Ground-state bootstrap of two coupled Kerr oscillators with two-photon driving

Bosonic modes a and b have, with no cut-off on the number of quanta,
  H = a†²a² − 3a†a − 0.5(a†² + a²) + 0.5b†²b² − b†b − 0.25(b†² + b²) − 0.25(a†b†a + a†ab).
Bound its lowest eigenvalue E₀ on both sides.

Bounds, including derived ones, are rounded outwards (lower ones down, upper ones up). Widths and growth factors come from the printed numbers.

Means are taken in a ground state, averaged over a → −a and complex conjugation, so they are real. The equations of motion are
  [a, H] = 2a†a² − 0.25b†a − 0.25ab − a† − 3a
  [b, H] = b†b² − 0.25a†a − 0.5b† − b
Stationarity, ⟨[O, H]⟩ = 0, gives
  O = b: ⟨b†b²⟩ − 0.25⟨a†a⟩ − 1.5⟨b⟩ = 0
  O = a²: 4⟨a†a³⟩ − 0.5⟨a²b⟩ − 0.5⟨b†a²⟩ − 4⟨a²⟩ − 2⟨a†a⟩ − 1 = 0
  O = b²: 2⟨b†b³⟩ − 0.5⟨a†ab⟩ − ⟨b²⟩ − ⟨b†b⟩ − 0.5 = 0
  O = a†ab: ⟨a†b†ab²⟩ − 0.25⟨a†²a²⟩ + ⟨a²b⟩ − ⟨b†a²⟩ − 1.5⟨a†ab⟩ − 0.25⟨a†a⟩ = 0
No operator lowers the ground energy, so ⟨O†[H, O]⟩ ≥ 0:
  O = a: −2⟨a†²a²⟩ + 0.5⟨a†ab⟩ + ⟨a²⟩ + 3⟨a†a⟩ ≥ 0
  O = a†: 2⟨a†²a²⟩ − 0.5⟨a†ab⟩ − ⟨a²⟩ + ⟨a†a⟩ − 0.5⟨b⟩ − 3 ≥ 0
  O = b: −⟨b†²b²⟩ + 0.25⟨a†ab⟩ + 0.5⟨b²⟩ + ⟨b†b⟩ ≥ 0
  O = b†: ⟨b†²b²⟩ − 0.25⟨a†ab⟩ − 0.5⟨b²⟩ + ⟨b†b⟩ − 1 ≥ 0
  O = a†a: 2⟨a²⟩ ≥ 0
  O = a†b: 2⟨a†²b†a²b⟩ − ⟨a†b†²ab²⟩ + 0.25⟨a†²a²b⟩ − 0.5⟨a†b†ab²⟩ − ⟨b†a²b⟩ + 0.5⟨a†ab²⟩ + 2⟨a†b†ab⟩ − ⟨b†²b²⟩ + 0.5⟨a†ab⟩ − 0.5⟨b†b²⟩ + 0.5⟨b²⟩ − 2⟨b†b⟩ ≥ 0

For a short certificate, H equals −9 + v†Gv, where the positive pivots of G's Gaussian elimination show that it is a sum of squares:
  v = (a², b†b, a†a, b, b†, 1), G = [0.216, 0, 0, 0, 0, −0.5; 0, 0.5, 0, 0.379, −0.379, −1.12; 0, 0, 0.784, −0.191, −0.059, −1.892; 0, 0.379, −0.191, 0.434, −0.25, −0.558; 0, −0.379, −0.059, −0.25, 0.306, 0.937; −0.5, −1.12, −1.892, −0.558, 0.937, 8.694], pivots ≈ 0.22, 0.50, 0.78, 0.10, 0.0090, 0.15
So E₀ ≥ −9.

By themselves, squares O†O with O above degree 2 add nothing, since their leading terms can't cancel. They count in the rows that impose both ⟨O†O⟩ ≥ 0 and ⟨O†[H, O]⟩ ≥ 0. The table has the least and greatest ⟨H⟩ that the constraints allow, for all O up to a degree, from exactly checked semidefinite duals. The width between them is relative to 1.16, the best upper bound's gain over the best coherent state, whose energy is about −6.542.

constraints | free moments | lower | upper | width | seconds
squares only | 21 | −7.999 | none | — | 0.04
both, degree 2 | 30 | −7.931 | −1.749 | 5.3 | 0.09
both, degree 3 | 67 | −7.816 | −5.465 | 2.0 | 0.5
both, degree 4 | 124 | −7.7107 | −7.559 | 0.13 | 6
both, degree 5 | 205 | −7.70673513 | −7.706713 | 1.9×10⁻⁵ | 54

A trial state with 30 oscillator states a mode gives E₀ ≤ −7.70673512. With constraints left out at degree 4, each bound's distance from the opposite end of the best interval, [−7.70673513, −7.70673512], grows by the factor in brackets:

restriction | lower | upper
O above degree 2 only annihilates | −7.819 (×28) | −3.081 (×31)
O above degree 2 has at most one creation operator | −7.797 (×23) | −5.154 (×17)
no O above degree 2 mixes modes | −7.722 (×3.9) | −6.684 (×6.9)
⟨O†[H, O]⟩ ≥ 0 only to degree 3, stationarity kept | −7.7116 (×1.2) | −7.199 (×3.4)
⟨O†O⟩ only to degree 3 | −7.788 (×20) | −6.951 (×5.1)

With ⟨H⟩ at most the trial state's energy, the constraints bound other means, beside uncertified values.

mean of | certified at degree 4 | an optimum with squares only
a†a | [2.495, 2.568] | 2.67
b†b | [2.171, 2.183] | 2.20
a†²a² | [4.62, 4.92] | 5.07
a†² + a² | [3.670, 3.708] | 3.82
a†b†ab | [5.47, 5.66] | 5.92

The best coherent state, rounded to a = 1.5 and b = 1.4, gives E₀ ≤ −6.531. On the Fock states |2, 1⟩, |2, 2⟩, |2, 3⟩, |4, 2⟩, |4, 3⟩,
  H = [−5, −0.5√2, −0.25√6, 0, 0; −0.5√2, −5, −0.5√3, −√3, 0; −0.25√6, −0.5√3, −4, 0, −√3; 0, −√3, 0, −1, −√3; 0, 0, −√3, −√3, 0],
and the vector (0.65, 1, 0.64, 0.39, 0.27) gives E₀ ≤ −6.686. The ratio ⟨a†²a²⟩/⟨a†a⟩² is in [0.700, 0.791], so the number distribution is narrower than Poisson's.